Ground state of 6 logarithmic charges on the half-line x > −1 beside 2 fixed charges

6 classical unit charges move on the half-line x > −1, with the pair energy −ln|x − x′|. Each also has the energy U(x) = x − 2 ln|x + 1| − ln|x|, from a uniform field, a charge 2 fixed at −1 and a charge 1 fixed at 0. Find the lowest energy E₀, and how many charges lie on each side of 0.

Bounds, including the cost of any other n, are rounded outwards (lower ones down, upper ones up). Gaps come from the printed bounds.

With the order fixed, and the number n of charges left of 0, every term is convex, so the energy lies above its tangent plane and a stationary point is that sector's minimum. Following Stieltjes, let y = Π(x − x_i). The force on x_i from the other mobile charges is y″/(2y′), and must equal U′ = 1 − 2/(x + 1) − 1/x. So (x² + x)y″ + (−2x² + 4x + 2)y′ vanishes at all 6 zeros of y, and is a multiple of y. The leading power fixes the factor as −12x + λ, with λ still free.

Moving −12xy to the left leaves a tridiagonal eigenvalue problem for λ:
1 ↦ 12x
x ↦ 10x² + 4x + 2
x² ↦ 8x³ + 10x² + 6x
x³ ↦ 6x⁴ + 18x³ + 12x²
x⁴ ↦ 4x⁵ + 28x⁴ + 20x³
x⁵ ↦ 2x⁶ + 40x⁵ + 30x⁴
x⁶ ↦ 54x⁶ + 42x⁵
The leading minors of λ minus this matrix, by the three-term recursion, are
λ
λ² − 4λ − 24
λ³ − 14λ² − 44λ + 240
λ⁴ − 32λ³ + 112λ² + 1416λ − 2016
λ⁵ − 60λ⁴ + 888λ³ − 40λ² − 36384λ + 27648
λ⁶ − 100λ⁵ + 3168λ⁴ − 31720λ³ − 48224λ² + 1313088λ − 864000
λ⁷ − 154λ⁶ + 8484λ⁵ − 197752λ⁴ + 1590064λ³ + 3920544λ² − 68714496λ + 44333568

The last has 7 real roots. Each gives a y with a different n, as isolating its zeros in interval arithmetic shows, so every sector is covered. Σx and E use the unrounded zeros.
λ | Σx | zeros | n | E, at least
−5.715 | 29.858 | 0.643, 1.725, 3.202, 5.15, 7.736, 11.402 | 0 | −17.3088
0.678 | 26.661 | −0.521, 1.277, 2.789, 4.752, 7.347, 11.018 | 1 | −17.543805
8.267 | 22.867 | −0.662, −0.281, 2.203, 4.226, 6.847, 10.533 | 2 | −15.1146
17.944 | 18.028 | −0.749, −0.458, −0.166, 3.415, 6.129, 9.858 | 3 | −9.6325
29.735 | 12.133 | −0.807, −0.578, −0.325, −0.109, 5.043, 8.911 | 4 | −0.6048
43.595 | 5.203 | −0.848, −0.664, −0.45, −0.241, −0.078, 7.483 | 5 | 12.4423
59.497 | −2.749 | −0.878, −0.727, −0.546, −0.356, −0.184, −0.058 | 6 | 30.0246
Each sector attains its E, so −17.543805 ≤ E₀ ≤ −17.543804, with n = 1. Any other n costs at least 0.23 more. For n = 1, y ≈ x⁶ − 26.66x⁵ + 251.6x⁴ − 1012x³ + 1563x² − 242.2x − 714.5.

Cluster bounds, for comparison. Averaging over all subsets of m charges, E is 30/(m(m − 1)) times the mean energy of a subset in the weaker field tU, with t = (m − 1)/5. The same equation gives a subset's minimum. The last column is the gap per pair, relative to the unit coupling.
m | t | best positions | minimum | factor | lower bound | gap
2 | 1/5 | 1.262, 8.647 | −1.72879 | 15 | −25.932 | 56%
3 | 2/5 | 0.951, 4.091, 9.856 | −4.32652 | 5 | −21.633 | 27%
4 | 3/5 | 0.798, 2.738, 5.785, 10.564 | −7.81126 | 5/2 | −19.529 | 13%
5 | 4/5 | −0.516, 1.578, 3.623, 6.449, 10.587 | −12.20845 | 3/2 | −18.313 | 5.1%